Raising a lower bound a few Pauli strings at a time: 10 electrons in 9 orbitals of acrylonitrile with its C3–N bond stretched to 2.00 Å

Acrylonitrile (C₃H₃N, SMILES C=CC#N, with its heavy atoms numbered from the left), with its C3–N bond stretched from 1.15 to 2.00 Å. It lies in the xy plane. Bond lengths in Å: C1–C2 1.33. We keep 10 electrons in 9 localized RHF/6-31G* orbitals, and freeze the other 18. Filled in the mean field: 1 = s(N), 2 = σ(C3–N), 3 = p(N), 4 = πz(C1–C2), 5 = πz(C3–N). Empty: 6 = πz*(C3–N), 7 = p(C3), 8 = σ*(C3–N), 9 = πz*(C1–C2).

We keep only the states in which each of the orbital pairs (1, 8), (2, 7), (4, 9) and (5, 6) holds one up and one down electron. Orbital 3 stays full. Each electron is then a qubit, which is 0 in the first orbital of its pair and 1 in the second. Qubits 1, 2, 3 and 4 are the pairs' up electrons, and 5, 6, 7 and 8 their down electrons. Leaving out states can only raise the energy, so a lower bound for these qubits is not one for the whole active space. In Pauli strings, with rounded coefficients in millihartree and without its constant or any very small terms, H is defined as the average of this sum and its image under the exchange of qubits 1 ↔ 5, 2 ↔ 6, 3 ↔ 7 and 4 ↔ 8:
4 X1 − 642 Z1 − 4 X2 − 384 Z2 − 29 X3 − 376 Z3 + 131 X4 − 113 Z4 − 16 X1Z2 + 31 Z1Z2 + 6 X1X3 + 4 X1Z3 + 6 Z1X3 + 2 Z1Z3 − 37 X1X4 − 16 X1Z4 − 2 Y1Y4 − 15 Z1X4 − 3 Z1Z4 + 114 X1X5 + 54 X1Z5 + 25 Z1Z5 − 20 X1Z6 − 5 Z1Z6 + 6 X1X7 + 3 X1Z7 + 5 Z1X7 + 5 Z1Z7 − 26 X1X8 − 13 X1Z8 − 67 Z1X8 − 19 Z1Z8 + 11 X2X3 + 2 X2Z3 + 10 Z2X3 + 6 Z2Z3 − 69 Z2X4 − 21 Z2Z4 + 79 X2X6 + 39 Z2Z6 + 11 X2X7 + 3 X2Z7 + 10 Z2X7 + 3 Z2Z7 − 51 Z2X8 − 12 Z2Z8 − 43 X3X4 + 9 Y3Y4 + 3 Z3X4 + 4 Z3Z4 + 121 X3X7 + 12 X3Z7 + 7 Z3Z7 − 7 X3X8 − 15 X3Z8 − 20 Z3X8 − 6 Z3Z8 + 154 X4X8 + 89 X4Z8 + 16 Z4Z8

E₀ is the lowest eigenvalue of this H. Its energy is linear in the moments, the expectation values of Pauli strings. As H is real, we can take the state to be real, so that strings with an odd number of Y's have moment zero. We also average the state over the exchange, so that a string and its image have the same moment. Minimizing ⟨H⟩ over all values of the moments that meet a chosen set of necessary conditions is a semidefinite program, and gives a lower bound (the moment or sum-of-squares hierarchy, or bootstrap).

The conditions that we impose are:
- Box bounds: every moment is within ±1.
- The square O†O has ⟨O†O⟩ ≥ 0 for every real combination O of the operators in a chosen basis, so that their moment matrix ⟨A†B⟩ is positive semidefinite. The basis can hold 1 and any string on one or two qubits, times i if it has an odd number of Y's. Products follow from X² = Y² = Z² = 1, XY = iZ, YZ = iX and ZX = iY. A moment enters the program when it first appears in H or in a condition, so a larger basis can bring new unknowns. So we test a candidate on the known part of its matrix, leaving out the operators whose products with it are new moments.

This H is small enough to diagonalize, so we do that first. To make a trial state, we take the main kets of the exact lowest state, and optimize and round their amplitudes. This trial state, which we don't normalize, gives an upper bound. Its kets give the qubits in order, with Z = 1 on 0 and Z = −1 on 1.
ψ = 200|00000000⟩ − 85|00010001⟩ − 33|00100010⟩ − 22|00010000⟩ − 22|00000001⟩ − 21|01000100⟩ − 18|10001000⟩ + 14|00110011⟩ + 12|00110000⟩ + 12|00000011⟩ + 9|01010101⟩ + 8|10011001⟩ − 7|00010010⟩ − 7|00100001⟩ + 4|01010100⟩ + 4|00110010⟩ + 4|01000101⟩ + 4|00100011⟩ − 3|10000000⟩ + 3|10010000⟩ − 3|00001000⟩ + 3|10011000⟩ + 3|10101010⟩ + 3|01100110⟩ + 3|00001001⟩ + 3|10001001⟩ + 2|11001100⟩ + 2|10010001⟩ + 2|00011001⟩ − 2|01110111⟩ − |10111000⟩ − |10111011⟩
Its energy is U ≈ −1550.920, and its correlation energy, counted from its first ket, is 108. By the gap we mean U minus the lower bound, and by a gain or loss a rise or fall of the lower bound. We also use E₀ to judge our progress and decide when to stop.

We start with these operators in the basis:
Basis: 1
The bound is then −3016.

At each step we look for single operators or small groups that would rule out the current minimizer, and shortlist them, mainly by cheap estimates that use ψ. We try each candidate by solving again, and keep the one that raises the bound most per operator. Those that we show or work through are picked afterwards: the winner, and a sample that favours large gains and violations. Choices are made before rounding, and ties or very near ties are broken arbitrarily. Gains, losses and computed bounds follow from the rounded gaps, so a very small gain or loss shows as zero. Moments, matrix entries, weights and other diagnostics are each rounded from unrounded values, so they can disagree in the last digits, or show as zero when small. Numbers are computed in floating point unless they are called proved. Proved bounds are rounded outwards, and the windows between them come from the printed numbers, as do percentages. By the minimizer we mean the optimal moments, taken near their analytic centre if they aren't unique.

Step 1. The gap is 1465. We try 12 candidates, and show 5.
The off-diagonal moments that lower the minimizer's energy most, relative to ψ, are ⟨X4⟩ = −1 (−0.11 in ψ; coefficient 131 in ⟨H⟩, counting every term with this moment), ⟨X1X5⟩ = −1 (−0.18 in ψ; coefficient 114 in ⟨H⟩), ⟨X3X7⟩ = −1 (−0.33 in ψ; coefficient 121 in ⟨H⟩) and ⟨Z2X4⟩ = 1 (−0.10 in ψ; coefficient −69 in ⟨H⟩).
Gains from some candidates: Z1 and X8 → 134; Z1 and Z1X8 → 134; Z2, Z2Z6 and Z2X7 → 118; Z5, Z5Z6 and Z5X7 → 94; Z2X3, Z2X4 and Z2X8 → 132.
A larger group can help where its members can't. So when progress is slow, we may also add many of a block's operators at once, and repeatedly drop those that the certificate needs least. Of the groups along the way that are small enough for one step (never over 14) and keep over 15% of the gain that the pruning starts with, we take the one that gains most per operator. Blocks that lack fewer than four operators are left out. A dash means that the operators added gain too little to be worth pruning, or that pruning left no such group. The pruning starts from only 40 of the missing operators.
missing operators | group left by pruning | its gain | per operator
276 | X1, Z1, X1Z2, X1X3, X1X4, X1Z4, Y1Y4, Z1Z4, X1X5, X1Z5, X1X8, X1Z8 | 892 | 74
We keep X1, Z1, X1Z2, X1X3, X1X4, X1Z4, Y1Y4, Z1Z4, X1X5, X1Z5, X1X8 and X1Z8.

The dual solution is a certificate: it writes ⟨H⟩ as the bound plus nonnegative terms, such as weighted squares. A term's slack is its value in ψ, so the slacks add up to the gap and show where the bound, or ψ, falls short. In a tight certificate, an operator's square can therefore have a large weight only if the operator nearly annihilates ψ. A certificate's split into squares isn't unique, so squares that we quote in different places can come from different splits.

Step 2. The gap is 573. We try 30 candidates, and show 10.
Terms with most slack, taking at most one from each block: 121(1 + ⟨X3X7⟩) has 82; 39(1 + ⟨Z2Z6⟩) has 78; 79(1 + ⟨X2X6⟩) has 63.
(a) The minimizer has ⟨Z2Z7⟩ = −1 (0.92 in ψ), ⟨Z2⟩ = 1.00 and ⟨Z3⟩ = 1. For O = X1 − X1Z2 − X1Z7,
⟨O†O⟩ = 3 − 2⟨Z2⟩ − 2⟨Z3⟩ + 2⟨Z2Z7⟩ = 3.00 − 2.00 − 2.00 − 2.00 = −3.00, against 1.0 in ψ.
Adding X1Z7 would constrain ⟨Z3⟩, ⟨Z3X8⟩, ⟨X3Z7⟩, ⟨Z3Z4⟩ and 6 more, whose box-bound terms have slack 23 + 22 + 12 + 7 + 21 = 85. It gains 65.
(b) The minimizer has ⟨Z2Z6⟩ = −1 (1.00 in ψ). For O = X1 − X1Z2 − X1Z6,
⟨O†O⟩ = 3 − 4⟨Z2⟩ + 2⟨Z2Z6⟩ = 3.00 − 4.00 − 2.00 = −3.00, against 1.1 in ψ.
Adding X1Z6 would constrain ⟨Z2Z6⟩, ⟨Z1Z2⟩ and ⟨Z2X7⟩, whose box-bound terms have slack 78 + 61 + 10 = 149. It gains 154.
Gains from other candidates: iY1 → 115; iY1, X1Z6 and X1Z7 → 289; Z2 → 61; Z3 → 8; X1Z3 → 65; Z1X3 → 9; iY1Z5 → 48; Z4Z7 → 7.
We keep X1Z6. To see why X1Z6 and X1 go together, note that X1Z6|00000000⟩ = X1|00000000⟩. So this ket of ψ is annihilated by X1Z6 − X1. Its square averages to 0.045 in ψ, against 1.0 for X1Z6 alone. The new certificate has X1Z6 in the square of X1 − 0.62 X1Z6 − 0.17 X1Z2 − 0.14 X1Z5 + …, with weight 181.

Step 3. The gap is 419. We try 29 candidates, and show 11.
Terms with most slack: 121(1 + ⟨X3X7⟩) has 82; 79(1 + ⟨X2X6⟩) has 63.
(a) The minimizer has ⟨Z2Z3⟩ = −1 (0.92 in ψ), ⟨Z2⟩ = 1.00 and ⟨Z3⟩ = 1. For O = X1 − X1Z2 − X1Z3,
⟨O†O⟩ = 3 − 2⟨Z2⟩ − 2⟨Z3⟩ + 2⟨Z2Z3⟩ = 3.00 − 2.00 − 2.00 − 2.00 = −3.00, against 1.0 in ψ.
Adding X1Z3 would constrain ⟨Z3⟩, ⟨Z3X8⟩, ⟨Z2Z3⟩, ⟨Z1Z7⟩ and 6 more, whose box-bound terms have slack 23 + 22 + 12 + 10 + 24 = 91. It gains 67.
(b) The minimizer has ⟨Z2Z7⟩ = −1 (0.92 in ψ). For O = X1 − X1Z2 − X1Z7,
⟨O†O⟩ = 3 − 2⟨Z2⟩ − 2⟨Z3⟩ + 2⟨Z2Z7⟩ = 3.00 − 2.00 − 2.00 − 2.00 = −3.00, against 1.0 in ψ.
Adding X1Z7 would constrain ⟨Z3⟩, ⟨Z3X8⟩, ⟨X3Z7⟩, ⟨Z2Z3⟩ and 7 more, whose box-bound terms have slack 23 + 22 + 12 + 12 + 28 = 97. It gains 74.
Gains from other candidates: iY1 → 52; iY1, X1Z3 and X1Z7 → 149; Z2 and iY2X6 → 63; iX1Y2 → 4; Z1Z5 → 45; X1X6 → 4; Z1Z7 → 12; Y1Y8 → 7; Z3X8 → 4.
We keep X1Z7. Note that X1Z7|00000000⟩ = X1|00000000⟩. So this ket of ψ is annihilated by X1Z7 − X1. Its square averages to 0.12 in ψ, against 1.0 for X1Z7 alone. The new certificate has X1Z7 in the square of X1 − 0.97 X1Z7 + 0.05 X1X4 − 0.03 X1X3 + …, with weight 193, and its cross terms with X1Z7 supply all of the coefficient −20 of ⟨Z3X8⟩ in ⟨H⟩.

Step 4. The gap is 345. We try 31 candidates, and show 11.
(a) The minimizer has ⟨Z1Z7⟩ = −1 (0.92 in ψ), ⟨Z1Z6⟩ = 0.98 and ⟨Z2Z3⟩ = 0.99. For O = iY1 + X1Z6 − X1Z7,
⟨O†O⟩ = 3 − 2⟨Z1Z6⟩ + 2⟨Z1Z7⟩ − 2⟨Z2Z3⟩ = 3.00 − 1.96 − 2.00 − 1.98 = −2.94, against 1.1 in ψ.
Adding iY1 would constrain ⟨Z1Z5⟩, ⟨Z1Z7⟩ and ⟨Z1X3⟩, whose box-bound terms have slack 50 + 10 + 6 = 66. It gains 61.
(b) The minimizer has ⟨Z3Z7⟩ = −1 (0.98 in ψ) and ⟨Z3⟩ = 1.00. For O = X1 − X1Z3 − X1Z7,
⟨O†O⟩ = 3 − 4⟨Z3⟩ + 2⟨Z3Z7⟩ = 3.00 − 4.00 − 2.00 = −3.00, against 1.2 in ψ.
Adding X1Z3 would constrain ⟨Z3Z7⟩ and ⟨Z1Z7⟩, whose box-bound terms have slack 14 + 10 = 24. It gains 24.
Gains from other candidates: Z3 and iY3X7 → 99; Z4 → 9; Z5 → 48; X1X2 and X1X6 → 31; Z1X3 → 7; iY1Z5 → 49; Z1Z5 → 46; iY1Z7 → 10; Z4Z5 → 14.
We keep iY1. Note that iY1|00000000⟩ = −X1|00000000⟩. So this ket of ψ is annihilated by iY1 + X1. Its square averages to 0.035 in ψ, against 1.0 for iY1 alone. The new certificate has iY1 in the square of X1 + 0.69 iY1 − 0.49 X1Z2 + 0.46 X1Z6 + …, with weight 86.

In tables, O combines the new operators, and perhaps some already in the basis, so that its square has a negative average at the minimizer.

Step 5. The gap is 284.0. We try 32 candidates, and show 9.
Terms with most slack: 121(1 + ⟨X3X7⟩) has 82; 79(1 + ⟨X2X6⟩) has 63; the square of X1 + 0.72 X1X4 − 0.67 X1Z7 − 0.4 X1X3 + … with weight 89 has 26.
Off the diagonal, the energy is lowered most by ⟨X3X7⟩ = −1 (−0.33 in ψ; coefficient 121 in ⟨H⟩), ⟨X2X6⟩ = −1 (−0.21 in ψ; coefficient 79 in ⟨H⟩) and ⟨X4X8⟩ = −0.90 (−0.69 in ψ; coefficient 154 in ⟨H⟩).
The minimizer has ⟨Z1Z4⟩ = 0.41 (0.66 in ψ), ⟨Z1⟩ = 0.94 and ⟨Z4⟩ = 0.60. For O = Z1 + Z4 − Z1Z4 − 1,
⟨O†O⟩ = 4 + 4⟨Z1Z4⟩ − 4⟨Z4⟩ − 4⟨Z1⟩ = 4.00 + 1.64 − 2.40 − 3.76 = −0.52, against 0.027 in ψ.
Adding Z4 would bring in 8 new moments. It gains 8.9.
Other candidates:
add | O | ⟨O†O⟩ | in ψ | gain
Z2, iY2X6 | Z2 + 0.7 iY2X6 − 0.7 | −0.81 | 0.32 | 63.3
Z3, iY3X7 | Z3 + 0.7 iY3X7 − 0.7 | −0.82 | 0.21 | 98.3
Z7, iX3Y7 | Z7 + 0.7 iX3Y7 − 0.7 | −0.82 | 0.21 | 98.1
X1Z3 | X1 − X1Z3 − X1Z7 | −3.0 | 1.2 | 14.3
Y1Y3 | Y1Y3 + 0.7 X1X3 + 0.7 Y1Y4 | −0.75 | 0.59 | 28.1
X1X6 | X1 − X1X6 − X1Z7 | −3.0 | 1.1 | 6.1
iY1X8 | X1 + iY1 + X1X8 + iY1X8 | −0.44 | 0.062 | 2.5
Y1Y8 | X1X8 + 0.8 X1X4 + 0.6 Y1Y8 | −0.31 | 0.11 | 11.0
We keep Z3 and iY3X7. Note that Z3|00000000⟩ = |00000000⟩. So this ket of ψ is annihilated by Z3 − 1. Its square averages to 0.12 in ψ, against 1.0 for Z3 alone. The new certificate has Z3 in the square of Z3 + 0.34 iY3X7 − 0.1 Z1 − 0.85 + …, with weight 177, and its cross terms with Z3 supply all of the coefficient 121 of ⟨X3X7⟩ in ⟨H⟩.

Step 6. The gap is 185.7. We try 32 candidates, and show 13.
(a) The minimizer has ⟨X2⟩ = 1 (0.00 in ψ; coefficient −4 in ⟨H⟩), ⟨X2Z3⟩ = −1 (0.00 in ψ; coefficient 2 in ⟨H⟩), ⟨X2Z7⟩ = −1 (0.00 in ψ; coefficient 3 in ⟨H⟩), ⟨Z3⟩ = 0.94 and ⟨X2X6⟩ = −1. For O = X1 − X1X2 − X1X6 − X1Z7,
⟨O†O⟩ = 4 − 4⟨X2⟩ − 2⟨Z3⟩ + 2⟨X2X6⟩ + 2⟨X2Z7⟩ + 2⟨X2Z3⟩ = 4.00 − 4.00 − 1.88 − 2.00 − 2.00 − 2.00 = −7.88, against 1.7 in ψ.
Adding X1X2 and X1X6 would bring in 11 new moments, and constrain ⟨X2X6⟩, ⟨X2X3⟩, ⟨X2X7⟩, ⟨X2⟩ and 2 more, whose box-bound terms have slack 63 + 11 + 11 + 4 + 5 = 94. They gain 30.9, and separately they gain 6.7 and 6.1.
(b) The minimizer has ⟨Z2⟩ = 0.99. For O = Z2 + 0.7 iY2X6 − 0.7,
⟨O†O⟩ = 1.98 + 1.4⟨X2X6⟩ − 1.4⟨Z2⟩ = 1.98 − 1.40 − 1.39 = −0.81, against 0.32 in ψ.
Adding Z2 and iY2X6 would bring in 15 new moments, and constrain ⟨X2X6⟩, whose box-bound term has slack 63. They gain 63.2, and separately they gain 0.0 and 0.0.
Gains from other candidates: X2 → 3.9; Z6 and iX2Y6 → 63.2; X1X2, X1Z3 and X1X6 → 45.0; iX1Y3 → 18.5; X1Z3 → 14.4; iX1Y8 → 9.6; Y1Y8 → 10.0; X2X3 → 7.0; iX2Y3 and iY3X6 → 22.0; X3X4 → 7.1; Z3Z7 → 14.0.
We keep Z2 and iY2X6. Note that Z2|00000000⟩ = |00000000⟩. So this ket of ψ is annihilated by Z2 − 1. Its square averages to 0.045 in ψ, against 1.0 for Z2 alone. The new certificate has Z2 in the square of Z2 + 0.36 iY2X6 + 0.29 Z1 − 1.23 + …, with weight 110, and its cross terms with Z2 supply all of the coefficient 79 of ⟨X2X6⟩ in ⟨H⟩.

Step 7. The gap is 122.5. We try 30 candidates, and show 11.
Terms with most slack: the square of X1X4 + 0.69 X1 − 0.51 X1X3 + 0.43 Y1Y4 + … with weight 59 has 26; 7.0(1 + ⟨Z3Z7⟩) has 14; 11(1 + ⟨X2X3⟩) has 11.
(a) The minimizer has ⟨X2X3⟩ = −1 (0.00 in ψ; coefficient 11 in ⟨H⟩), ⟨X2X7⟩ = −1 (0.00 in ψ; coefficient 11 in ⟨H⟩) and ⟨X2X6⟩ = −0.36. For O = iY2X3 + 0.8 Z2 + 0.8 iY2X6,
⟨O†O⟩ = 2.28 + 1.6⟨X2X3⟩ + 1.6⟨X2X7⟩ + 1.28⟨X2X6⟩ = 2.28 − 1.60 − 1.60 − 0.46 = −1.38, against 2.0 in ψ.
Adding iY2X3 would bring in the new moments ⟨Y2Y3⟩, ⟨X1X2X3⟩ and ⟨Y1Y2X3⟩, and constrain ⟨X2X3⟩ and ⟨X2X7⟩, whose box-bound terms have slack 11 + 11 = 22. It gains 14.8.
(b) The minimizer has ⟨Y3Y4⟩ = −1 (−0.07 in ψ; coefficient 9 in ⟨H⟩) and ⟨Z1Z3⟩ = 0.89. For O = Y1Y3 + 0.7 X1X3 + 0.7 Y1Y4,
⟨O†O⟩ = 1.98 − 1.4⟨Z1Z3⟩ + 1.4⟨Y3Y4⟩ = 1.98 − 1.25 − 1.40 = −0.67, against 0.59 in ψ.
Adding Y1Y3 would bring in the new moments ⟨Y1Y3⟩ and ⟨Y1Z2Y3⟩, and constrain ⟨Y3Y4⟩, whose box-bound term has slack 8. It gains 23.0.
Gains from other candidates: X2 → 5.2; Z7 → 12.2; iX1Y3 → 19.1; X1Z3 → 13.9; Z1Z3 and Z1Z7 → 13.1; X2X7 → 6.7; X3X4 → 7.3; Y3Y4 → 8.7; Z3Z7 → 14.0.
We keep Y1Y3.

Step 8. The gap is 99.5. We try 30 candidates, and show 11.
(a) The minimizer has ⟨X2X3⟩ = −1 (0.00 in ψ; coefficient 11 in ⟨H⟩), ⟨X2X7⟩ = −1 (0.00 in ψ; coefficient 11 in ⟨H⟩) and ⟨X3X7⟩ = −0.40. For O = iX2Y3 + 0.8 Z3 + 0.8 iY3X7,
⟨O†O⟩ = 2.28 + 1.6⟨X2X3⟩ + 1.6⟨X2X7⟩ + 1.28⟨X3X7⟩ = 2.28 − 1.60 − 1.60 − 0.51 = −1.43, against 1.9 in ψ.
Adding iX2Y3 would bring in 4 new moments, and constrain ⟨X2X3⟩ and ⟨X2X7⟩, whose box-bound terms have slack 11 + 11 = 22. It gains 15.2.
(b) The minimizer has ⟨X2X6⟩ = −0.36. For O = iY2X3 + 0.8 Z2 + 0.8 iY2X6,
⟨O†O⟩ = 2.28 + 1.6⟨X2X3⟩ + 1.6⟨X2X7⟩ + 1.28⟨X2X6⟩ = 2.28 − 1.60 − 1.60 − 0.46 = −1.38, against 2.0 in ψ.
Adding iY2X3 would bring in 4 new moments, and constrain ⟨X2X3⟩ and ⟨X2X7⟩, whose box-bound terms have slack 11 + 11 = 22. It gains 14.7.
Gains from other candidates: Z7 → 11.6; X1X2 and X1Z3 → 29.4; X1Z3 → 14.6; Z1Z3 and Z1Z7 → 12.7; X2X3 → 7.9; X2Z3 → 4.3; iY2X7 → 14.7; iY2Z7 → 4.1; iY3X6 → 15.2.
We keep iX2Y3. The new certificate has iX2Y3 in the square of X1X4 + 0.78 X1X8 + 0.53 Y1Y4 − 0.4 Z3 − 0.25 iX2Y3 + …, with weight 56, and its cross terms with iX2Y3 supply all of the coefficient 11 of ⟨X2X3⟩ in ⟨H⟩.

Step 9. The gap is 84.3. We try 30 candidates, and show 10.
Terms with most slack: the square of X1X4 + 0.66 X1X8 + 0.47 Y1Y4 + 0.35 Z1 + … with weight 97 has 19; 7.0(1 + ⟨Z3Z7⟩) has 14; 4.0(1 − ⟨X2⟩) has 4.0.
(a) The minimizer has ⟨Z3Z7⟩ = −1 (0.98 in ψ) and ⟨Z3⟩ = 0.93. For O = X1 − X1Z3 − X1Z7,
⟨O†O⟩ = 3 − 4⟨Z3⟩ + 2⟨Z3Z7⟩ = 3.00 − 3.72 − 2.00 = −2.72, against 1.2 in ψ.
Adding X1Z3 would bring in the new moments ⟨X1X2X3⟩ and ⟨X1X3X7⟩. It gains 14.9.
(b) The minimizer has ⟨X2⟩ = 1 (0.00 in ψ; coefficient −4 in ⟨H⟩), ⟨X2Z3⟩ = −1 (0.00 in ψ; coefficient 2 in ⟨H⟩) and ⟨X2Z7⟩ = −1. For O = X1 − X1Z3 − X1X6 − X1Z7,
⟨O†O⟩ = 4 − 4⟨Z3⟩ − 2⟨X2⟩ + 2⟨X2Z7⟩ + 2⟨Z3Z7⟩ + 2⟨X2Z3⟩ = 4.00 − 3.72 − 2.00 − 2.00 − 2.00 − 2.00 = −7.72, against 2.2 in ψ.
Adding X1Z3 and X1X6 would bring in 13 new moments. They gain 26.9, and separately they gain 14.9 and 9.4.
Gains from other candidates: iY2, iY2Z3 and iY2Z7 → 21.3; Z7 → 12.9; X1X2 → 6.9; iY1Z3 and iY1Z7 → 12.2; iX1Y8 → 11.0; iY3X6 → 6.7; Y3Y7 → 6.4; Z3Z7 → 14.0.
We keep X1Z3.

Steps 10 to 24, showing only what we keep:
step | gap | add | O | ⟨O†O⟩ | in ψ | gain
10 | 69.4 | iX1Y4 | X1X4 + 0.8 X1X8 + 0.6 iX1Y4 | −0.18 | 0.094 | 12.3
11 | 57.1 | X1X6 | X1 − X1Z3 − X1X6 | −2.8 | 1.1 | 12.4
12 | 44.7 | Z2Z6 | Z2 − 0.5 Z2Z6 + 0.3 iY2X6 − 0.5 | −0.12 | 0.010 | 5.9
13 | 38.8 | Z5 | Z5 − 0.9 Z2 + 0.8 Z1 − 0.5 X1X5 − 1 | −0.28 | 0.070 | 5.1
14 | 33.7 | Z3Z7 | Z3 − 0.5 Z3Z7 + 0.4 iY3X7 − 0.5 | −0.17 | 0.013 | 5.1
15 | 28.62 | iY3X4 | Z3 − 0.8 Z2Z6 − 0.6 iY3X4 + 0.4 iX2Y3 + 0.3 iY3X7 | −0.22 | 0.43 | 5.69
16 | 22.93 | X1X7 | X1X3 + 0.8 Y1Y3 − 0.7 X1Z4 + 0.7 X1X6 + 0.5 X1X7 + 0.5 X1Z7 | −0.14 | 0.85 | 2.69
17 | 20.24 | iX1Y3 | X1X3 + 0.9 iX1Y3 − 0.3 X1Z8 + 0.2 X1Z3 − 0.2 X1X4 + 0.2 X1X7 | −0.063 | 0.062 | 3.60
18 | 16.64 | X1X2 | X1 − 0.6 X1Z3 − 0.6 X1Z7 − 0.4 X1X2 − 0.4 X1X6 | −0.15 | 0.43 | 1.27
19 | 15.37 | iX1Y2 | X1X2 + 0.8 iX1Y2 − 0.6 X1Z8 + 0.5 X1Z7 | −0.45 | 0.30 | 0.87
20 | 14.50 | Z3Z4 | Z3Z7 − 0.8 Z3Z4 + 0.6 Z1Z4 − 0.4 iY3X4 − 0.9 | −0.30 | 0.19 | 0.65
21 | 13.85 | Z4Z7, X4X8, Z7Z8 | Z4Z7 − X4X8 + 0.9 Z7Z8 − 1.5 | −1.1 | 1.1 | 2.19
22 | 11.66 | Z1Z8 | Z1Z4 + Z1Z8 − Z4Z7 − Z7Z8 | −0.53 | 0.54 | 1.12
23 | 10.54 | Z4X8 | X4X8 − 0.6 Z1Z4 − 0.6 Z1Z8 + 0.4 Z4X8 + 1.5 | −0.11 | 0.10 | 0.91
24 | 9.63 | Z1X8 | X4X8 − 0.8 Z1Z4 + 0.7 Z4X8 − 0.6 Z1X8 − 0.4 Z1Z8 + 1.5 | −0.29 | 0.13 | 2.28

At step 20 we also tried adding many operators at once and pruning them, but got no better small group. With 39 operators added, the bound is −1558.27 and the gap is 7.35. We stop here to keep the program small.

To see which of the first 18 choices still matter, we take each out of the final basis in turn:
operators | gain when added | loss if removed now
X1, Z1, X1Z2, X1X3, X1X4, X1Z4, Y1Y4, Z1Z4, X1X5, X1Z5, X1X8, X1Z8 | 892 | 692
X1Z6 | 154 | 1.38
X1Z7 | 74 | 5.64
iY1 | 61 | 1.61
Z3, iY3X7 | 98.3 | 4.41
Z2, iY2X6 | 63.2 | 8.03
Y1Y3 | 23.0 | 0.01
iX2Y3 | 15.2 | 0.02
X1Z3 | 14.9 | 2.59
iX1Y4 | 12.3 | 8.28
X1X6 | 12.4 | 1.88
Z2Z6 | 5.9 | 6.16
Z5 | 5.1 | 3.95
Z3Z7 | 5.1 | 3.33
iY3X4 | 5.69 | 0.17
X1X7 | 2.69 | 4.07
iX1Y3 | 3.60 | 2.43
X1X2 | 1.27 | 2.02

The sum-of-squares certificate for the conditions that we chose, rounded to rational numbers and verified in exact arithmetic, proves E₀ ≥ −1558.27. These are some of its main squares:
weight | operator | slack
196 | Z1 − 0.23 X1X5 + 0.16 Z5 − 1.2 + … | 0.6
149 | Z2 − 0.38 Z2Z6 + 0.24 iY2X6 − 0.5 + … | 0.4
135 | X1X3 + 0.93 iX1Y3 + 0.31 X1X7 − 0.15 X1X4 + … | 0.9
65 | X1X4 + 0.94 iX1Y4 + 0.69 X1X8 − 0.54 X1Z5 + … | 3.2
57 | Z3 + 0.35 Z5 + 0.32 iY3X7 − 0.99 + … | 0.1
22 | X4X8 − 0.61 Z1Z4 + 0.44 Z4X8 + 1.45 + … | 1.2

With the trial state, we have proved −1558.27 ≤ E₀ ≤ −1550.91, a window of 7.36, or 6.8% of ψ's correlation energy. Our earlier diagonalization gave E₀ ≈ −1551.52, so the lower bound is off by 6.75 and the upper by 0.61.